A parabolic quantum dot with Dresselhaus coupling in a magnetic field

An electron in the continuum plane has H = ½π² + 18r² + 1.25(σ_xπ_x − σ_yπ_y) + ½σ_z, with π = p + 1.75(−y, x) for a field B = 3.5, Pauli matrices σ and ħ = m = e = 1. Enclose E, the lowest level with J = L_z − σ_z/2 = −1/2.

Bounds, including intermediate ones, are rounded outwards (lower ones down, upper ones up). Relative gaps and percentages come from the printed numbers.

The Fock–Darwin frequencies are Ω = √(36 + 3.0625) = 6.25 and Ω ± B/2 = 8 and 4.5. With n₊ and n₋ circular quanta, L_z = n₊ − n₋ and the energy is 6.25 + 8n₊ + 4.5n₋ + ½σ_z. The coupling raises n₊ while turning ↓ to ↑, with the squared element (1.25·8)²(n₊ + 1)/6.25 = 16(n₊ + 1), and raises n₋ while turning ↑ to ↓, with 5.0625(n₋ + 1). The sector is a chain with energies aᵢ and bonds bᵢ from i to i + 1:
i | n₊, n₋, spin | aᵢ | bᵢ²
0 | 0, 0, ↑ | 6.75 | 5.0625
1 | 0, 1, ↓ | 10.25 | 16
2 | 1, 1, ↑ | 19.25 | 81/8
3 | 1, 2, ↓ | 22.75 | 32
4 | 2, 2, ↑ | 31.75 | 15.1875
5 | 2, 3, ↓ | 35.25 | 48
6 | 3, 3, ↑ | 44.25 | 20.25
7 | 3, 4, ↓ | 47.75 | 64

Read as a gauge field, the coupling costs 1.5625, and the diamagnetic inequality gives H ≥ 6 − 1.5625 − 0.5 = 3.9375. Completing a square on each mode instead leaves 6.25 − 0.5 − 2 for ↓ and 6.25 + 0.5 − 1.125 for ↑, so H ≥ 3.75.

Cutting the chain gives upper bounds. For lower bounds, Cauchy–Schwarz trades each bond b of the tail for shifts −w and −b²/w of its two sites. If the tail then stays above ε, there are at most as many levels below ε as negative pivots dᵢ = aᵢ − ε − bᵢ²/dᵢ₊₁.

Keep 3 sites, with w alternating between 0.63 and 1.3 from b₂ on. Site 3 becomes 22.75 − 1.3 − (81/8)/0.63 ≥ 5.378, and site 4 becomes 31.75 − 0.63 − 32/1.3 ≥ 6.504. Every two sites these rise by 4.5 and 0.19. At ε = 5.371:
  d₂ = 13.879 − 0.63 ≈ 13.249
  d₁ = 4.879 − 16/13.249 ≈ 3.671362
  d₀ = 1.379 − 5.0625/3.671362 ≈ 0.000084
With no negative pivots, E ≥ 5.371. The plain cut at ε = 5.386 has
  d₂ = 13.864
  d₁ = 4.864 − 16/13.864 ≈ 3.70993
  d₀ = 1.364 − 5.0625/3.70993 ≈ −0.00058
With one negative pivot, E ≤ 5.386.

Keep 6 sites, with w alternating between 1.3 and 0.5 from b₅ on. Site 6 becomes 44.25 − 0.5 − 48/1.3 ≥ 6.8269230, and site 7 becomes 47.75 − 1.3 − 20.25/0.5 ≥ 5.9500000. Every two sites these rise by 0.19 and 2.4. At ε = 5.3711252:
  d₅ = 29.8788748 − 1.3 ≈ 28.579
  d₄ = 26.3788748 − 15.1875/28.579 ≈ 25.84745
  d₃ = 17.3788748 − 32/25.84745 ≈ 16.140842
  d₂ = 13.8788748 − (81/8)/16.140842 ≈ 13.2515841
  d₁ = 4.8788748 − 16/13.2515841 ≈ 3.67147198
  d₀ = 1.3788748 − 5.0625/3.67147198 ≈ 0.000000052
With no negative pivots, E ≥ 5.3711252. The plain cut at ε = 5.3711263 has
  d₅ = 29.8788737
  d₄ = 26.3788737 − 15.1875/29.879 ≈ 25.87057
  d₃ = 17.3788737 − 32/25.87057 ≈ 16.141947
  d₂ = 13.8788737 − (81/8)/16.141947 ≈ 13.25162595
  d₁ = 4.8788737 − 16/13.25162595 ≈ 3.671474694
  d₀ = 1.3788737 − 5.0625/3.671474694 ≈ −0.000000028
With one negative pivot, E ≤ 5.3711263.

In exact arithmetic, with gaps relative to the oscillator energy 6.25:
sites | first w | lower | upper | relative gap | seconds
1 | 1.4 | 5.3 | 6.8 | 0.24 | 0.03
2 | 1.3 | 5.34 | 5.65 | 0.050 | 0.04
3 | 0.63 | 5.371 | 5.386 | 0.0024 | 0.03
4 | 1.3 | 5.3710 | 5.3723 | 2.1e-4 | 0.03
5 | 0.54 | 5.371124 | 5.371149 | 4.0e-6 | 0.04
6 | 1.3 | 5.3711252 | 5.3711263 | 1.8e-7 | 0.04
8 | 1.3 | 5.37112527864 | 5.37112527907 | 6.9e-11 | 0.05

The eigenstate's weights on sites 0 to 5 are about 0.7086, 0.2661, 0.0243, 9.4e-4, 4.5e-5 and 8.4e-7 (uncertified). They give ⟨σ_z⟩ ≈ 0.466. Second-order perturbation theory from site 0 gives 6.75 − 5.0625/3.5 ≈ 5.3036, which is below the best lower bound by 1.1% of 6.25.

The lowest level at six values of J:
J | without the coupling | lower | upper
3/2 | 13.75 | 10.94815 | 10.94816
1/2 | 5.75 | 4.17720 | 4.17721
−1/2 | 6.75 | 5.37112 | 5.37113
−3/2 | 11.25 | 9.03065 | 9.03066
−5/2 | 15.75 | 12.86403 | 12.86404
−7/2 | 20.25 | 16.79350 | 16.79351
Of these, J = 1/2 is the lowest. Any other J has n₊ ≥ 2 or n₋ ≥ 4, so its quanta carry at least 16. Completing squares with a share 0.35 of that energy absorbs the coupling, and leaves at least 6.25 + 0.65·16 + min(−0.5 − 2/0.35, 0.5 − 1.125/0.35) ≥ 10.435, so J = 1/2 is the ground state.